Temple and Lehmann bounds for the field of a Gaussian charge in the p wave

In the continuum in three dimensions, H = −½∇² + V(r) in atomic units, with V(r) = −erf(3r)/r. Bound the lowest level E with ℓ = 1, using N-term polynomials in r times r² e^(−0.5r) or in r² times r² e^(−0.05r²) as reduced radial functions. Errors are relative to the binding energy.

Bounds are rounded outwards (lower ones down, upper ones up), and Temple's parameter ρ is rounded down. Errors and the gap come from the printed numbers.

Temple's bound, E ≥ ⟨H⟩ − σ²/(ρ − ⟨H⟩) with σ² = ⟨H²⟩ − ⟨H⟩², follows from (H − E)(H − ρ) ≥ 0. It needs a ρ above ⟨H⟩ and no higher than the rest of this sector's spectrum. Interval arithmetic shows V ≥ −1/r. That Coulomb potential, a constant plus ½[−b/r] with b = 2, adds ½[−b²/(2n + 4)²] to that constant for n nodes. It therefore has its second level at ½[−(2/6)²] ≈ −0.05556, so take ρ = −0.056. For reference, node counting gives −0.12493685 < E < −0.12493684. The tables give the N-term Ritz upper bound, that state's variance and Temple bound, and Lehmann's lower bound. Brackets give errors from the middle of the node count's interval.

For u = r² e^(−0.5r), Hu/u = 1/r − 0.125 − erf(3r)/r. ⟨1/r⟩ = 1/4 = 0.25 and ⟨erf(3r)/r⟩ ≈ 0.24993466, so ⟨H⟩ ≈ −0.12493466. The square is 1/r² − 0.25/r + 0.015625 + erf²(3r)/r² − 2 erf(3r)/r² + 0.25 erf(3r)/r, so ⟨H²⟩ ≈ 0.08333333 − 0.06250000 + 0.01562500 + 0.08296693 − 0.16624569 + 0.06248366 ≈ 0.01566323 and σ² ≈ 0.00005456. Temple subtracts 0.00005456/0.06893 ≈ 0.0007915.
With u normalized and ru added, the matrices of 1, H and H² are S ≈ [[1, 5], [5, 30]], H ≈ [[−0.124935, −0.624975], [−0.624975, −3.24999]] and G ≈ [[0.0156632, 0.0777418], [0.0777418, 0.426847]]. From the unrounded entries, Ritz's equation is λ² + 0.149655165λ + 0.00308842994 ≈ 0. Lehmann's bound, the best Temple bound in the span, is the root below ρ of det(G − ρH − λ(H − ρS)), here λ² − 0.0922635729λ − 0.0273702781 ≈ 0.
N | Ritz | its σ² | its Temple bound | Lehmann
1 | −0.1249346 (0.0018%) | 0.0000546 | −0.12573 (0.63%) | −0.12573 (0.63%)
2 | −0.1249348 (0.0016%) | 0.0000538 | −0.12572 (0.63%) | −0.12562 (0.55%)
3 | −0.1249349 (0.0016%) | 0.0000529 | −0.12571 (0.62%) | −0.12562 (0.55%)
4 | −0.1249350 (0.0015%) | 0.0000516 | −0.12569 (0.60%) | −0.12544 (0.40%)
6 | −0.1249353 (0.0012%) | 0.0000476 | −0.12563 (0.55%) | −0.12531 (0.30%)
8 | −0.1249356 (0.0010%) | 0.0000420 | −0.12555 (0.49%) | −0.12526 (0.26%)
At N = 8 (1.2 s), the Ritz state's innermost 1% of probability carries over 99% of σ², and its outermost 1% carries under 1%. The node count's ρ = −0.0556 would take Lehmann's bound to −0.12507 (0.11%).

For u = r² e^(−0.05r²), Hu/u = 0.25 − 0.005r² − erf(3r)/r. ⟨r²⟩ = 25 and ⟨erf(3r)/r⟩ ≈ 0.237872, so ⟨H⟩ ≈ −0.112872. The square is 0.0625 − 0.0025r² + 0.000025r⁴ + erf²(3r)/r² − 0.5 erf(3r)/r + 0.01r erf(3r), so ⟨H²⟩ ≈ 0.0625000 − 0.0625000 + 0.0218750 + 0.0666089 − 0.1189362 + 0.0475766 ≈ 0.017124 and σ² ≈ 0.004384. Temple subtracts 0.004384/0.05687 ≈ 0.07709.
Adding r²u gives S ≈ [[1, 25], [25, 875]], H ≈ [[−0.112872, −2.88266], [−2.88266, −70.8549]] and G ≈ [[0.0171243, 0.395664], [0.395664, 11.6023]]. From the unrounded entries, Ritz's equation is λ² + 0.101941λ − 0.00124870 ≈ 0. Lehmann's is λ² + 0.0254229λ − 0.0289026 ≈ 0.
N | Ritz | its σ² | its Temple bound | Lehmann
1 | −0.1128 (9.7%) | 0.00438 | −0.190 (52%) | −0.190 (52%)
2 | −0.1129 (9.6%) | 0.00422 | −0.188 (50%) | −0.184 (47%)
3 | −0.1213 (2.9%) | 0.00281 | −0.165 (32%) | −0.152 (22%)
4 | −0.1214 (2.8%) | 0.00282 | −0.165 (32%) | −0.151 (21%)
6 | −0.1233 (1.3%) | 0.00216 | −0.156 (25%) | −0.141 (13%)
8 | −0.12402 (0.73%) | 0.00174 | −0.150 (20%) | −0.136 (8.9%)
At N = 8 (1.3 s), the Ritz state's innermost 1% of probability carries 71% of σ², and its outermost 1% carries 2%.

With ρ = −0.056, the tables give at best −0.12526 ≤ E ≤ −0.1249356, a gap of 0.26%.